Bound states of a network with seven attractive vertices and two leads

The wires are AB, AH, BC, CD, DG, DM, EF, EJ, FH, FI, GJ, IK, IL, KN of length 1; BE, EN, LM of length 2. Half-infinite leads start at K and L. A continuous ψ has the energy ∫ψ′² + Σαψ(vertex)², with α = −1 at F, H and N; α = −1/2 at I, J, K and M; α = 0 at B and D; α = 1 at E and L; α = 2 at A and G; α = 3 at C. Count the levels λ = −κ² below the continuum, and bound them.

Bounds on λ and κ are rounded outwards (lower ones down, upper ones up), and for the supersolution κ coth κℓ is rounded down and κ/sinh κℓ up. Percentages and factors come from the printed bounds, and are rounded up.

For given vertex values, named after the vertices, the least energy is approached with ψ linear on the wires and nearly constant on the leads:

4A² + 5B²/2 + 5C² + 3D² + 4E² + 2F² + 4G² + H² + 5I²/2 + 3J²/2 + 3K²/2 + 5L²/2 + M² + N²/2 − 2AB − 2AH − 2BC − BE − 2CD − 2DG − 2DM − 2EF − 2EJ − EN − 2FH − 2FI − 2GJ − 2IK − 2IL − 2KN − LM
= 4(A − B/4 − H/4)² + 5(C − B/5 − D/5)² + 4(G − D/4 − J/4)² + (3/4)(H − B/3 − 4F/3)² + (5/4)(J − D/5 − 4E/5)² + (3/2)(K − 2I/3 − 2N/3)² + (5/2)(L − 2I/5 − M/5)² + (9/10)(M − 10D/9 − 2I/9)² − (1/6)(N + 3E + 4I)² + (59/30)(B − 6D/59 − 15E/59 − 10F/59)² + (7267/5310)(D − 1332E/7267 − 180F/7267 − 1180I/7267)² + (32897/7267)(E − 7928F/32897 + 14238I/32897)² + (11396/32897)(F − 1595I/1036)² + (2435/1036)I².

With one negative square, there is exactly one negative level.

Cutting every wire at its midpoint lowers all levels, and forcing ψ = 0 at a vertex's neighbours raises the lowest. Either way, each attractive vertex is left at the centre of a star, whose κ solves one equation.

vertex | cut star | pinned star
F | κ[3 tanh(κ/2)] = 1, κ ≤ 0.84 | unbound: Σ1/ℓ = 3 ≥ 1
H | κ[2 tanh(κ/2)] = 1, κ ≤ 1.044 | unbound: Σ1/ℓ = 2 ≥ 1
I | κ[3 tanh(κ/2)] = 1/2, κ ≤ 0.586 | unbound: Σ1/ℓ = 3 ≥ 1/2
J | κ[2 tanh(κ/2)] = 1/2, κ ≤ 0.723 | unbound: Σ1/ℓ = 2 ≥ 1/2
K | κ[1 + 2 tanh(κ/2)] = 1/2, κ ≤ 0.367 | unbound: Σ1/ℓ = 2 ≥ 1/2
M | κ[tanh(κ/2) + tanh(κ)] = 1/2, κ ≤ 0.602 | unbound: Σ1/ℓ = 3/2 ≥ 1/2
N | κ[tanh(κ/2) + tanh(κ)] = 1, κ ≤ 0.888 | unbound: Σ1/ℓ = 3/2 ≥ 1

So λ₁ ≥ −1.09. No pinned star binds, though the network does.

For given vertex values, the least energy plus κ²∫ψ² is a quadratic form. Its matrix Q has the diagonal α + κ×(leads) + Σκ coth κℓ and the off-diagonals −κ/sinh κℓ. At κ = 0.52, (κ coth κℓ, κ/sinh κℓ) is (1.088, 0.957) for ℓ = 1; (0.668, 0.421) for ℓ = 2. Rounded down and applied to (9, 6, 2, 3, 14, 31, 3, 33, 25, 10, 33, 8, 5, 50), Q gives

A: 4.176×9 − 0.957×(6 + 33) = 0.261
B: 2.844×6 − 0.957×(9 + 2) − 0.421×14 = 0.643
C: 5.176×2 − 0.957×(6 + 3) = 1.739
D: 3.264×3 − 0.957×(2 + 3 + 5) = 0.222
E: 4.512×14 − 0.421×(6 + 50) − 0.957×(31 + 10) = 0.355
F: 2.264×31 − 0.957×(14 + 33 + 25) = 1.28
G: 4.176×3 − 0.957×(3 + 10) = 0.087
H: 1.176×33 − 0.957×(9 + 31) = 0.528
I: 2.764×25 − 0.957×(31 + 33 + 8) = 0.196
J: 1.676×10 − 0.957×(14 + 3) = 0.491
K: 2.196×33 − 0.957×(25 + 50) = 0.693
L: 3.276×8 − 0.957×25 − 0.421×5 = 0.178
M: 1.256×5 − 0.957×3 − 0.421×8 = 0.041
N: 0.756×50 − 0.421×14 − 0.957×33 = 0.325

Such a positive vector with no negative row (a supersolution) makes Q positive semidefinite, so λ₁ ≥ −0.2704. In general Q has one negative pivot for each level below −κ². Take the pivots from A to N.

At κ = 0.506 they are 4.17, 2.61, 4.82, 3.06, 4.41, 2.04, 3.87, 0.469, 1.86, 1.15, 1.67, 2.60, 0.841, 0.0027, and at 0.505 the negative one is N's −0.00082, so −0.2561 ≤ λ₁ ≤ −0.2550.

Against that upper bound, κ² of the deepest cut star overstates the binding energy by at most a factor of 4.3, and the supersolution, with κ set just above the numerical ground state's, overstates it by at most 6.1%.

With R the inverse of the zero-energy form's matrix, changing one α by −1/Rᵥᵥ makes that form singular, and a level passes through zero.

vertex | α | Rᵥᵥ | the count becomes
A | 2 | 1.038 | 2 for α < about 1.04
B | 0 | 0.7254 | 2 for α < about −1.38
C | 3 | 0.2720 | 2 for α < about −0.676
D | 0 | 0.7671 | 2 for α < about −1.30
E | 1 | 0.3902 | 2 for α < about −1.56
F | −1 | 3.895 | 2 for α < about −1.26
G | 2 | 961/2435 | 2 for α < −513/961 ≈ −0.534
H | −1 | 9.103 | 2 for α < about −1.11
I | −1/2 | 0.4255 | 2 for α < about −2.85
J | −1/2 | 1.107 | 2 for α < about −1.40
K | −1/2 | 1.052 | 2 for α < about −1.45
L | 1 | 0.5823 | 2 for α < about −0.717
M | −1/2 | 2.119 | 2 for α < about −0.972
N | −1 | 3.688 | 2 for α < about −1.27